Klein–Gordon levels of a spinless particle in the tanh-regularized Coulomb potential, from both sides

In the continuum in three dimensions (ħ = c = 1, unit mass), (E − V)²ψ = (1 − ∇²)ψ with V = −0.9 tanh(0.2r)/r. Bound the lowest positive E for ℓ = 0, ℓ = 1 and ℓ = 2. Errors are relative to the binding energy 1 − E.

Bounds are rounded outwards (lower ones down, upper ones up). Errors come from the printed numbers.

In each sector, and for any φ(r), completing a square gives 1 − ∇² ≥ M = 1 + φ′ + (2ℓ + 2)φ/r − φ². A solution needs (E − V)² ≥ M somewhere, and V ≤ 0, so E ≥ inf L with L = V + √M. From above, a trial energy E < 1 is at or above the level once ⟨(E − V)²⟩ ≥ 1 + ⟨p²⟩ in some state, so any reduced radial function u gives E ≤ ⟨V⟩ + √(1 + ⟨p²⟩ − ⟨V²⟩ + ⟨V⟩²). From a simple start, and with coefficients from convex optimization, each step adds the term that does best and can be rounded and proved in interval arithmetic, with near ties going to the shorter formula. A few of the others, picked by rank, are compared with it, using unrounded and uncertified optima. The tables give L at a few radii, the lower bound's error, and the time to round and prove it. Errors are measured from the middle of a validated node count's interval.

Take ℓ = 0.
1. With φ = 0.2, M = 0.4/r + 0.96 and L ≥ 0.88, tightest at r ≈ 4.0.
2. Adding e^(−0.2r) removes 85% of the error. That gain would be 99% as large with r/(100 + r²) and 38% with r/(0.25 + r²). With φ = 0.37 − 0.37e^(−0.2r), M = 0.74/r + 0.8631 − 0.74e^(−0.2r)/r + 0.3478e^(−0.2r) − 0.1369e^(−0.4r) and L ≥ 0.8953, tightest at r ≈ 5.3.
3. Adding r/(2 + r) removes 95% of the error. That gain would be 99% as large with r/√(4 + r²) and 48% with r/√(25 + r²). With φ = 0.57 − 0.5421e^(−0.2r) − 0.201r/(2 + r), M = 1.14/r + 0.6751 − 1.0842e^(−0.2r)/r + 0.726414e^(−0.2r) − 0.603/(2 + r) + 0.22914r/(2 + r) − 0.29387241e^(−0.4r) − 0.2179242r e^(−0.2r)/(2 + r) + 0.201r/(2 + r)² − 0.040401r²/(2 + r)² and L ≥ 0.89777, tightest at r ≈ 1.6, 5.5 and 8.8.
4. Adding e^(−2r) removes 58% of the error. That gain would be 75% as large with r/(0.25 + r²) and 24% with r/(400 + r²). With φ = 0.574 − 0.54597e^(−0.2r) − 0.2053r/(2 + r) − 0.028e^(−2r), φ′ + 2φ/r = 1.148/r + 0.109194(r − 10)e^(−0.2r)/r − 0.4106(3 + r)/(2 + r)² + 0.056(r − 1)e^(−2r)/r and L ≥ 0.897846, tightest at r ≈ 1.7, 4.9 and 9.3.
A node count gives 0.89790198 < E < 0.89790199.
step | L(1) | L(3) | L(5.3) | L(8.3) | L(10) | error | time
1 | 0.989 | 0.885 | 0.884 | 0.903 | 0.913 | 18% | 20 ms
2 | 0.9133 | 0.8991 | 0.8954 | 0.8974 | 0.8990 | 2.5% | 50 ms
3 | 0.89890 | 0.89795 | 0.89778 | 0.89779 | 0.89781 | 0.13% | 0.1 s
4 | 0.898423 | 0.897918 | 0.897850 | 0.897858 | 0.897856 | 0.055% | 0.3 s
u = r e^(−0.24r) has ⟨p²⟩ = 36/625 = 0.0576, ⟨V⟩ ≈ −0.12660 and ⟨V²⟩ ≈ 0.01712, so the root is about 1.02787 and E ≤ 0.9013 (3.3%). u = r e^(−0.425√(r² + 64)) has ⟨p²⟩ ≈ 0.058443888, ⟨V⟩ ≈ −0.130543565 and ⟨V²⟩ ≈ 0.017783384, so the root is about 1.028446463 and E ≤ 0.89790290 (0.00090%). The Schrödinger level, near 0.898674 with its rest mass, is too high by about 0.76%.

Take ℓ = 1. As V ≥ −0.9/r, N = ½ + √(2.25 − 0.81) ≈ 1.70000 gives E ≥ N/√(N² + 0.81) ≥ 0.8837 (77%).
1. With φ = 0.3, M = 1.2/r + 0.91 and L ≥ 0.9257, tightest at r ≈ 7.6.
2. Adding e^(−0.2r) removes 92% of the error. That gain would be 90% as large with r e^(−0.5r). With φ = 0.335 − 0.335e^(−0.2r), M = 1.34/r + 0.887775 − 1.34e^(−0.2r)/r + 0.29145e^(−0.2r) − 0.112225e^(−0.4r) and L ≥ 0.93348, tightest at r ≈ 8.1.
3. Adding r e^(−0.5r) removes 91% of the error. That gain would be 82% as large with r/(4 + r²). With φ = 0.3317 − 0.3244e^(−0.2r) − 0.0284r e^(−0.5r), M = 1.3268/r + 0.88997511 − 1.2976e^(−0.2r)/r + 0.28008696e^(−0.2r) − 0.10523536e^(−0.4r) − 0.142e^(−0.5r) + 0.03304056r e^(−0.5r) − 0.01842592r e^(−0.7r) − 0.00080656r²e^(−r) and L ≥ 0.934104, tightest at r ≈ 1.5 and 10.
A node count gives 0.93416624 < E < 0.93416625.
step | L(3) | L(5.5) | L(8.5) | L(12) | L(20) | error | time
1 | 0.9834 | 0.9312 | 0.9262 | 0.9312 | 0.9399 | 13% | 20 ms
2 | 0.94136 | 0.93432 | 0.93349 | 0.93361 | 0.93424 | 1.0% | 80 ms
3 | 0.934414 | 0.934154 | 0.934106 | 0.934121 | 0.934951 | 0.095% | 0.2 s
u = r² e^(−0.26r) has ⟨p²⟩ = 0.0676, ⟨V⟩ ≈ −0.09737 and ⟨V²⟩ ≈ 0.01043, so the root is about 1.03279 and E ≤ 0.9355 (2.0%). u = r² e^(−0.367√(r² + 64)) has ⟨p²⟩ ≈ 0.07029644, ⟨V⟩ ≈ −0.10002521 and ⟨V²⟩ ≈ 0.01073207, so the root is about 1.03419989 and E ≤ 0.9341747 (0.013%).

Take ℓ = 2. As V ≥ −0.9/r, N = ½ + √(6.25 − 0.81) ≈ 2.83238 gives E ≥ N/√(N² + 0.81) ≥ 0.9530 (15%).
1. With φ = 0.27, M = 1.62/r + 0.9271 and L ≥ 0.9566, tightest at r ≈ 11.
2. Adding e^(−0.2r) removes 91% of the error. That gain would be 87% as large with r/(400 + r²). With φ = 0.279 − 0.25e^(−0.2r), M = 1.674/r + 0.922159 − 1.5e^(−0.2r)/r + 0.1895e^(−0.2r) − 0.0625e^(−0.4r) and L ≥ 0.95896, tightest at r ≈ 8.4 and 23.
3. Adding r e^(−0.5r) removes 86% of the error. That gain would be 60% as large with r/(100 + r²). With φ = 8/29 − 0.2126e^(−0.2r) − 0.054r e^(−0.5r), M = 48/(29r) + 777/841 − 1.2756e^(−0.2r)/r + 115867e^(−0.2r)/725000 − 0.04519876e^(−0.4r) − 0.378e^(−0.5r) + 1647r e^(−0.5r)/29000 − 0.0229608r e^(−0.7r) − 0.002916r²e^(−r) and L ≥ 0.959172, tightest at r ≈ 7.1 and 15.
A node count gives 0.95920642 < E < 0.95920643.
step | L(5) | L(8.7) | L(13) | L(18) | L(30) | error | time
1 | 0.9814 | 0.9579 | 0.9571 | 0.9586 | 0.9605 | 6.4% | 20 ms
2 | 0.96194 | 0.95898 | 0.95919 | 0.95904 | 0.95909 | 0.60% | 70 ms
3 | 0.959307 | 0.959183 | 0.959177 | 0.959197 | 0.959628 | 0.084% | 0.2 s
u = r³ e^(−0.25r) has ⟨p²⟩ = 1/16 = 0.0625, ⟨V⟩ ≈ −0.070999 and ⟨V²⟩ ≈ 0.005652, so the root is about 1.030480 and E ≤ 0.95949 (0.70%). u = r³ e^(−0.284√(r² + 36)) has ⟨p²⟩ ≈ 0.06419277, ⟨V⟩ ≈ −0.07212965 and ⟨V²⟩ ≈ 0.00573765, so the root is about 1.03133787 and E ≤ 0.9592083 (0.0046%).

Without the node counts, the best bounds above put the steps from one of these levels to the next between 0.03620 and 0.03633, and between 0.02499 and 0.02511.